A lower bound from overlapping impurity models for a C₁₂H₁₀ hydrocarbon with one square and one pentagon in the Hubbard model

The molecule is C₁₂H₁₀, with the SMILES C=CC=C1C=CC2=C1C(=C)C2=C. Its 12 carbons, numbered in that order, have one π orbital each, and the 13 bonds are 1–2–…–10, 11–12, 4–8, 7–11 and 9–11. The Hamiltonian is H = −t Σ hᵢⱼ + U Σ nᵢ↑nᵢ↓, where hᵢⱼ = Σσ (c†ᵢσ cⱼσ + h.c.) hops along a bond. Here t = 1 and U = 2, so energies are in units of t.

We bound E₀, the lowest energy of this finite lattice model with 12 π electrons, by writing H as small impurity models plus free electrons.

Bounds are rounded outwards (lower ones down, upper ones up). Gaps and their percentages come from the printed numbers.

The Hückel levels are −2.543, −1.770, −1.342, −1, −0.553, −0.424, 0.145, 0.760, 1, 1.359, 1.926 and 2.441, so 12 free electrons close a shell below a gap of 0.569. The best determinant found, which breaks spin symmetry with |n↑ − n↓| up to 0.49, gives −9.265 and a Lanczos vector of spin 0 over 853,776 determinants gives E₀ ≤ −10.179. The difference, 0.914, serves as the correlation energy.

Let P be the spin-summed density matrix of free electrons at a temperature τ. For τ = 0.3, the best of seven tried for single atoms, the chemical potential is −0.05 and the occupations, each rounded from its full value, are over 1.99, 1.99, 1.97, 1.92, 1.68, 1.55, 0.68, 0.12, 0.06, 0.02 and under 0.01 (×2). In P, atom i is tied to just one other orbital, its bath fᵢ ∝ Σ Pᵢⱼcⱼ over j ≠ i. Since 2n↑n↓ = (n − 1)² + (n − 1), we take from H, for each atom, the two-orbital piece (nᵢ − 1)² − vΣσ(c†ᵢσfᵢσ + h.c.) + a(nᵢ − 1) + b(Σσ f†ᵢσfᵢσ − 1), with fᵢ normalized. What remains has no interaction, and the lowest energies of all the parts add up to a lower bound, although the fᵢ overlap. A piece's lowest energy is taken over all electron numbers. Below, fᵢ is row i of 100P, rounded and without its smallest entries; v, a and b are tuned; and the slack is the piece's mean in the trial state less its bound.

atom | fᵢ ∝ | v | a | b | energy ≥ | slack
1 | 75c₂ − 17c₄ + 7c₆ + 4c₃ + 4c₇ − 4c₁₂ + 3c₉ | 0.26 | 0.21 | 0.04 | −0.2251 | 0.062
2 | 75c₁ + 58c₃ − 10c₅ − 10c₈ + 3c₇ + 3c₁₀ + 3c₁₁ | 0.6 | 0.12 | 0.01 | −0.8021 | 0.045
3 | 58c₂ + 55c₄ − 14c₆ − 9c₇ + 7c₁₂ − 6c₉ + 4c₁ + 4c₅ + 4c₈ − 3c₁₀ | 0.33 | 0.1 | −0.1 | −0.3341 | 0.100
4 | 55c₃ + 52c₅ + 50c₈ − 17c₁ − 11c₇ − 11c₁₁ − 9c₁₀ − 7c₆ + 4c₉ + 3c₁₂ | 0.49 | 0.28 | 0.37 | −0.6016 | 0.067
5 | 65c₆ + 52c₄ − 11c₈ − 10c₂ + 9c₁₀ − 8c₁₁ − 7c₇ − 6c₉ + 6c₁₂ + 4c₃ | 0.38 | 0.2 | 0.29 | −0.4111 | 0.074
6 | 65c₅ + 57c₇ − 14c₃ − 14c₉ − 11c₈ − 11c₁₂ + 7c₁ − 7c₄ + 4c₁₁ + 3c₁₀ | 0.42 | 0.16 | 0.3 | −0.4808 | 0.060
7 | 57c₆ + 47c₈ + 40c₁₁ − 23c₁₀ − 11c₄ − 9c₃ − 7c₅ + 4c₁ + 3c₂ | 0.39 | 0.18 | 0.29 | −0.4285 | 0.095
8 | 50c₄ + 47c₇ + 42c₉ − 24c₁₂ − 11c₅ − 11c₆ − 10c₂ + 4c₃ | 0.35 | 0.18 | 0.26 | −0.3636 | 0.106
9 | 74c₁₀ + 42c₈ + 36c₁₁ − 14c₆ − 6c₃ − 6c₅ + 4c₄ + 3c₁ | 0.49 | 0.11 | 0.1 | −0.6002 | 0.055
10 | 74c₉ − 23c₇ − 15c₁₂ − 9c₄ + 9c₅ + 3c₂ − 3c₃ + 3c₆ | 0.26 | 0.17 | 0.15 | −0.2215 | 0.056
11 | 75c₁₂ + 40c₇ + 36c₉ − 11c₄ − 8c₅ + 4c₆ + 3c₂ | 0.49 | 0.06 | 0.05 | −0.6002 | 0.053
12 | 75c₁₁ − 24c₈ − 15c₁₀ − 11c₆ + 7c₃ + 6c₅ − 4c₁ + 3c₄ | 0.29 | 0.19 | 0.19 | −0.2681 | 0.046

The 12 pieces add up to at least −5.3369. H's one-body matrix less theirs has eigenvalues e = −2.067, −1.129, −0.734, −0.472, −0.264, −0.262, −0.259, −0.257, −0.254, 0.063, 0.616 and 1.109, and the remainder is Σ e(n − 1) over those orbitals. With 12 electrons Σ e(n − 1) is at least −5.947, so E₀ ≥ −5.947 − 5.3369 = −11.2839. The 12 pieces' slacks add up to 0.819, which is 74% of the 1.1049 between this and the upper bound. The pieces take so much hopping that the gap at the Fermi level shrinks from 0.569 to almost nothing in the remainder.

With P unrounded, τ sets how far the baths reach. A piece can also be a bond with its baths (orthogonalized to it and each other), any one-body terms and tuned shares of U. Each bound is found and verified in about 0.2 s for atoms and 1.1 s for bonds, and gaps are shares of the correlation energy.

τ | neighbours' share of Σ Pᵢⱼ², i ≠ j | E₀ ≥ from 12 atoms | gap | E₀ ≥ from 13 bonds | gap
0.1 | 84% | −11.548 | 150% | −10.644 | 51%
0.2 | 89% | −11.318 | 125% | −10.670 | 54%
0.3 | 92% | −11.270 | 119% | −10.656 | 52%
0.5 | 96% | −11.291 | 122% | −10.605 | 47%
0.7 | 98% | −11.414 | 135% | −10.606 | 47%
1 | 99% | −11.602 | 156% | −10.655 | 52%
2 | 99.9% | −11.878 | 186% | −10.771 | 65%

Without baths, the bounds and gaps are −15.120 (541%) for atoms, −13.414 (354%) for bonds, −11.986 (198%) for triples and −11.120 (103%) for connected sets of four. At best, −10.605 ≤ E₀ ≤ −10.179. At other U, the best of those temperatures give:

U | best determinant | E₀ ≤ | τ | E₀ ≥ from atoms | gap | τ | E₀ ≥ from bonds | gap
0.5 | −13.749 | −13.807 | 0.1 | −13.909 | 176% | 0.1 | −13.845 | 66%
1 | −12.237 | −12.474 | 0.1 | −12.861 | 163% | 0.1 | −12.604 | 55%
4 | −5.557 | −6.985 | 1 | −8.902 | 134% | 1 | −7.681 | 49%
8 | −2.941 | −4.015 | 2 | −5.827 | 169% | 2 | −4.579 | 53%